Ground-state bootstrap of coupled anharmonic modes

On the whole of ℝ², with ħ = 1, H = ½(p_x² + p_y²) + V and
  V = −2x² + x⁴ − y² + 0.5y⁴ − 0.5xy.
Bound the ground energy E₀ on both sides.

Bounds, including derived ones, are rounded outwards (lower ones down, upper ones up). Widths and growth factors come from the printed numbers, and keep two significant digits.

The ground state is invariant under (x, y) → (−x, −y). The partial derivatives of V are
  V_x = 4x³ − 4x − 0.5y
  V_y = 2y³ − 0.5x − 2y
Stationarity, ⟨[H, O]⟩ = 0, gives
  O = xp_x: ⟨p_x²⟩ = 4⟨x⁴⟩ − 4⟨x²⟩ − 0.5⟨xy⟩
  O = yp_y: ⟨p_y²⟩ = 2⟨y⁴⟩ − 0.5⟨xy⟩ − 2⟨y²⟩
  O = xp_y − yp_x: −4⟨x³y⟩ + 2⟨xy³⟩ − 0.5⟨x²⟩ + 2⟨xy⟩ + 0.5⟨y²⟩ = 0
So E₀ = ⟨ε⟩, with ε = 3x⁴ + 1.5y⁴ − 4x² − xy − 2y².

Every state has ⟨O†O⟩ ≥ 0, and the ground state also has ⟨O†[H, O]⟩ ≥ 0, as O cannot lower its energy. For O = ∂_x + W, with a polynomial W, these are ⟨P⟩ ≥ 0 and ⟨N⟩ ≥ 0, where
  P = xV_x + W² − W_x, N = ½V_xx − 2WV_x + 0.5|∇W|², and likewise in the other variables.

From below:
  O = ∂_x + 0.7x − 0.4y: P₁ = 4x⁴ − 3.51x² − 1.06xy + 0.16y² − 0.7
  O = ∂_y − 0.4x + 0.6y: P₂ = 2y⁴ + 0.16x² − 0.98xy − 1.64y² − 0.6
  ε − 0.5P₁ − 0.5P₂ = x⁴ + 0.5y⁴ − 2.325x² + 0.02xy − 1.26y² + 0.65
This equals −1.57 + Σ vᵀGv, where the positive pivots of G's Gaussian elimination show that it is a sum of squares:
  v = (y², x², 1), G = [0.5, 0, −0.636; 0, 1, −1.169; −0.636, −1.169, 2.22], pivots ≈ 0.50, 1.0, 0.044
  v = (y, x), G = [0.012, 0.01; 0.01, 0.013], pivots ≈ 0.012, 0.0047
Hence E₀ ≥ −1.57.

From above:
  O = ∂_x + 2.6x − 0.1y: N₃ = −20.8x⁴ + 0.8x³y + 26.8x² + 1.8xy − 0.1y² + 1.385
  O = ∂_y − 0.1x + 2y: N₄ = 0.4xy³ − 8y⁴ − 0.1x² + 1.6xy + 11y² + 1.005
  −ε − 0.15N₃ − 0.2N₄ = 0.12x⁴ − 0.12x³y − 0.08xy³ + 0.1y⁴ + 0.41xy − 0.185y² − 0.40875
This equals −0.68 + Σ vᵀGv:
  v = (y², xy, x², 1), G = [0.1, −0.04, −0.051, −0.113; −0.04, 0.102, −0.06, 0.145; −0.051, −0.06, 0.12, −0.046; −0.113, 0.145, −0.046, 0.27125], pivots ≈ 0.10, 0.086, 0.019, 0.022
  v = (y, x), G = [0.041, 0.06; 0.06, 0.092], pivots ≈ 0.041, 0.0042
Hence E₀ ≤ 0.68.

Give weight 1 to x and y and weight 2 to each momentum. Both conditions, for all O up to a total weight, and stationarity, for products of two such O, form a semidefinite program in the moments. Its least and greatest ⟨H⟩ bound E₀, and its duals are checked exactly. The width between the bounds is relative to the zero-point energy, E₀ − min V ≈ 1.93.

constraints | free moments | lower | upper | width | seconds
⟨V⟩ with position moments only | 8 | −2.0462 | none | — | 0.02
weight 2, without ⟨O†[H, O]⟩ ≥ 0 | 7 | −1.48 | none | — | 0.02
weight 2 (8 operators) | 7 | −1.48 | 0.53 | 1.0 | 0.04
weight 3 (16 operators) | 15 | −0.182 | 0.25 | 0.22 | 0.07
weight 4 (30 operators) | 24 | −0.11785 | 0.01 | 0.066 | 0.2
weight 5 (50 operators) | 39 | −0.116922 | −0.1150 | 0.0010 | 0.6
weight 6 (80 operators) | 55 | −0.11690840 | −0.116895 | 6.9×10⁻⁶ | 2
weight 7 (120 operators) | 79 | −0.11690811 | −0.11690805 | 3.1×10⁻⁸ | 9

Trial states give E₀ ≤ −0.061 (Hartree product) and E₀ ≤ −0.11690809 (44 oscillator states a variable). The bootstrap's upper bound passes the first at weight 5.

With constraints left out at weight 5, each bound's distance from the opposite end of the best interval, [−0.11690811, −0.11690809], grows by the factor in brackets:

restriction | lower | upper
momenta appear in no product | −0.203 (×6200) | 0.37 (×260)
no O above weight 2 mixes variables | −0.1191 (×160) | −0.082 (×18)
⟨O†O⟩ only without momenta | −0.1255 (×620) | −0.073 (×23)
⟨O†O⟩ only to weight 4 | −0.11706 (×11) | −0.086 (×16)
no O of weight 5 acts on y | −0.11727 (×26) | −0.070 (×25)

The same constraints bound other means. The further columns are uncertified.

mean of | certified at weight 5 | a loose optimum at weight 2, without ⟨O†[H, O]⟩ ≥ 0 | Hartree product state
x² | [0.62193, 0.62261] | 1.152 | 0.58
y² | [0.66187, 0.66253] | 1.26 | 0.60
xy | [0.2259, 0.2272] | 0.72 | 0 within 10⁻⁴
x⁴ | [0.8141, 0.8157] | 1.327 | 0.73
p_x² | [0.6560, 0.6589] | 0.34 | 0.60

The loose optimum has ⟨x⁴⟩/⟨x²⟩² = 1.00, as if |x| took a single value, while the true ratio is in [2.100, 2.109]. O = x + 0.8y − 0.11x³ − 0.04x²y − 0.09xy² has zero mean, ⟨O[H, O]⟩ ≤ 0.5665 and ⟨O²⟩ ≥ 1.049, so E₁ − E₀ ≤ 0.541 (diagonalization gives 0.520). The variance of x is at least 0.621, so the dipole sum rule makes its polarizability at least 4 × 0.621² ≥ 1.542.